BeB⁸⁺ at a bond length of 3, 5fδ state: a lower bound for an excited state, by cutting at its nodes

An electron moves around two fixed nuclei on the z axis: A, of charge 5, at z = −1.5, and B, of charge 4, at z = 1.5. The boron nucleus is A, not B. The electron's distances are a from A and b from B. In atomic units, without the constant Coulomb energy between A and B,
  H = −∇²/2 + V, with V = −5/a − 4/b.
Use the prolate spheroidal coordinates λ = (a + b)/3 and μ = (a − b)/3, and let p = λ² − μ², so that λ ≥ 1, −1 ≤ μ ≤ 1 and V = 2μ/(3p) − 6λ/p. The eigenfunctions with angular momentum 2 about the axis can be taken to be (x + iy)² times a function of λ times a function of μ. E is the energy of the one with one node in λ and one node in μ, named here by its united-atom limit. Numerically, E ≈ −1.45241 (computed). The task is to prove E ≥ −1.453 without a basis set.

With the factor (x + iy)² taken out, 4.5p(H + 1.453) acts as the sum of
  L = −(λ² − 1)∂²/∂λ² − 6λ∂/∂λ + 6.5385λ² − 27λ and
  M = −(1 − μ²)∂²/∂μ² + 6μ∂/∂μ + 3μ − 6.5385μ².
Let F be L's eigenvalue with one node, and G be M's with one node. If −1.453 is replaced by a higher energy, F + G falls, because p > 0, and it vanishes at E. So the claim is that F + G ≥ 0. Numerically F ≈ −3.8004 and G ≈ 3.8133, so the two lower bounds can afford to lose 0.0129 between them.

To bound an eigenvalue with n nodes, cut the range at any n points. Vanishing there is n conditions, so by the min–max principle the eigenvalue is at least the lowest of the pieces' own lowest eigenvalues, for functions that vanish at the cuts. Nothing is lost if the cuts are at the true nodes. By Barta's inequality, a piece's lowest eigenvalue is at least the infimum of w = Lφ/φ, or Mφ/φ, for any smooth φ that is positive inside it. Take φ to be exp(−S) times a factor that vanishes at the cuts, with separate coefficients in S on each piece. Each round works on one variable, and first tries moving its cuts, if any are free to move. If there are none, or that wins back too little of the loss, it adds a term instead. The terms to try are drawn at random from a short list, with some constants sized from the computed mean of λ on its outermost piece. They are judged by the total over the pieces, since moving the cuts can share out a gain. Optimized values are only computed. The losses come from the printed numbers, as does the final percentage, which is rounded up.

A hydrogen-like 5f orbital with this energy has its radial node at r ≈ 2.35. At that distance from the axis in the midplane, λ = √(1 + 4r²/9), so first cut at λ = 1.9.
On 1 ≤ λ ≤ 1.9, with φ = (1.9 − λ) exp(−αλ),
  w = −α²(λ² − 1) + (6α − 27)λ + 6.5385λ² − 2α(λ² − 1)/(1.9 − λ) + 6λ/(1.9 − λ).
The best choice is α ≈ 2.02, for which inf w ≈ −2.90.
On λ ≥ 1.9, with φ = (λ − 1.9) exp(−αλ),
  w = −α²(λ² − 1) + (6α − 27)λ + 6.5385λ² + 2α(λ² − 1)/(λ − 1.9) − 6λ/(λ − 1.9).
The best choice is α ≈ 2.21, for which inf w ≈ −5.70.

First cut μ at the node of the united atom's spherical harmonic, μ = 0.
On −1 ≤ μ ≤ 0, with φ = −μ exp(−αμ),
  w = 2α(1 − μ²)/μ + 6 − α²(1 − μ²) + (3 − 6α)μ − 6.5385μ².
The best choice is α ≈ 0.000, for which inf w ≈ −3.5.
On 0 ≤ μ ≤ 1, with φ = μ exp(−αμ),
  w = 2α(1 − μ²)/μ + 6 − α²(1 − μ²) + (3 − 6α)μ − 6.5385μ².
The best choice is α ≈ 0.000, for which inf w ≈ 2.5.

Round 1. The bounds lose 1.9 on F and 7.3 on G, so work on G. The lowest piece is −1 ≤ μ ≤ 0. A piece's level rises as it shrinks, so adjust the cut numerically, towards equal bounds. Rounded, the new cut is at μ = −0.12, and inf w on the pieces is −0.5 and −0.4.

Round 2. The bounds lose 1.9 on F and 4.3 on G, so work on G. An attempt to move the cut gains little. The piece whose bound is furthest below its own computed level is −0.12 ≤ μ ≤ 1, where the best S is about 0.366μ, for which w is 6.0, 5.7, 5.0, 2.9 and 0.8 at μ = −0.1, 0.2, 0.4, 0.7 and 0.9. Try another term in S:
  term | inf w on each piece
  ln(2 + μ) | 3.01, 4.06
  ln(1 + μ²) | 2.81, 3.60
  ln(2 − μ) | 3.22, 4.01
  μ⁴ | 2.64, 3.27
  μ⁶ | 2.20, 2.69
Keep ln(2 − μ), which has the highest total, so that S = αμ + β ln(2 − μ).

Round 3. The bounds lose 1.9 on F and 0.59 on G, so work on F. The lowest piece is λ ≥ 1.9. A piece's level rises as it shrinks, so adjust the cut numerically, towards equal bounds. Rounded, the new cut is at λ = 1.98, and inf w on the pieces is −4.35 and −4.39.

Round 4. The bounds lose 0.59 on F and 0.59 on G, so work on G. The lowest piece is −1 ≤ μ ≤ −0.12. A piece's level rises as it shrinks, so adjust the cut numerically, towards equal bounds. Rounded, the new cut is at μ = −0.154, and inf w on the pieces is 3.656 and 3.652.

Round 5. The bounds lose 0.59 on F and 0.16 on G, so work on F. An attempt to move the cut gains little. The piece whose bound is furthest below its own computed level is λ ≥ 1.98, where the best S is about 2.18λ, for which w is 2.29, −4.02, −3.63, 14.54 and 112.56 at λ = 2.1, 2.6, 3.5, 6 and 10.8. Try another term in S:
  term | inf w on each piece
  ln(λ) | −4.031, −3.582
  λ² | −4.073, −4.394
  λ³ | −4.114, −4.394
  ln(5 + λ) | −4.051, −4.036
On the unbounded piece, λ² or λ³ would send w to −∞, so neither is ever used there, and the last entry in such a row is just the old bound.
Keep ln(λ), which has the highest total, so that S = αλ + β ln(λ).

Round 6. The bounds lose 0.23 on F and 0.16 on G, so work on F. The lowest piece is 1 ≤ λ ≤ 1.98. A piece's level rises as it shrinks, so adjust the cut numerically, towards equal bounds. Rounded, the new cut is at λ = 1.969, and inf w on the pieces is −3.848 and −3.852.

Round 7. The bounds lose 0.052 on F and 0.16 on G, so work on G. An attempt to move the cut gains little. The piece whose bound is furthest below its own computed level is −0.154 ≤ μ ≤ 1, where the best S is about 1.5411μ + 2.3 ln(2 − μ), for which w is 4.43, 4.09, 3.79, 3.78 and 4.88 at μ = −0.1, 0.2, 0.4, 0.7 and 0.9. Try another term in S:
  term | inf w on each piece
  1/(2 + μ) | 3.679, 3.865
  1/(2 − μ) | 3.684, 3.831
  ln(2 + μ) | 3.680, 3.872
  μ² | 3.683, 3.888
Keep μ², which has the highest total, so that S = αμ + β ln(2 − μ) + γμ².

Round 8. The bounds lose 0.052 on F and 0.13 on G, so work on G. The lowest piece is −1 ≤ μ ≤ −0.154. A piece's level rises as it shrinks, so adjust the cut numerically, towards equal bounds. Rounded, the new cut is at μ = −0.16316, and inf w on the pieces is 3.8101 and 3.8101.

Round 9. The bounds lose 0.052 on F and 0.0032 on G, so work on F. An attempt to move the cut gains little. The piece whose bound is furthest below its own computed level is λ ≥ 1.969, where the best S is about 2.47576λ − 0.832 ln(λ), for which w is −3.685, −3.774, −3.815, −1.186 and 17.419 at λ = 2.1, 2.5, 3.5, 6 and 10.8. Try another term in S:
  term | inf w on each piece
  ln(5 + λ) | −3.8164, −3.8208
  ln(1 + λ) | −3.8129, −3.7918
  λ³ | −3.8215, −3.8521
  1/λ | −3.8125, −3.7880
Keep 1/λ, which has the highest total, so that S = αλ + β ln(λ) + γ/λ.

Round 10. The bounds lose 0.012 on F and 0.0032 on G, so work on F. The lowest piece is 1 ≤ λ ≤ 1.969. A piece's level rises as it shrinks, so adjust the cut numerically, towards equal bounds. Rounded, the new cut is at λ = 1.96835, and inf w on the pieces is −3.8014 and −3.8015.

The bounds are now about −3.8015 and 3.8101, whose sum is safely positive. So it is enough to prove F ≥ −3.806 and G ≥ 3.806. On each piece, try subsets of the terms, and keep the fewest that leave room for rounding. Round their coefficients one at a time, optimizing the rest again. With these rounded coefficients, each piece's inequality is one for a polynomial on an interval, and is proved by Bernstein subdivision:
  1 ≤ λ ≤ 1.96835: φ = (1.96835 − λ) exp(−S) with S = 2.505λ − 1.02 ln(λ) − 0.26/λ gives w ≥ −3.806
  λ ≥ 1.96835: φ = (λ − 1.96835) exp(−S) with S = 2.5433λ − 1.165 ln(λ) − 0.4/λ gives w ≥ −3.806
  −1 ≤ μ ≤ −0.16316: φ = (−0.16316 − μ) exp(−S) with S = 1.414μ + 2.1 ln(2 − μ) − 0.16μ² gives w ≥ 3.806
  −0.16316 ≤ μ ≤ 1: φ = (0.16316 + μ) exp(−S) with S = 0.387μ − 0.383μ² gives w ≥ 3.806
Hence F + G ≥ 0, and E ≥ −1.453, which is within 0.041% of the computed E.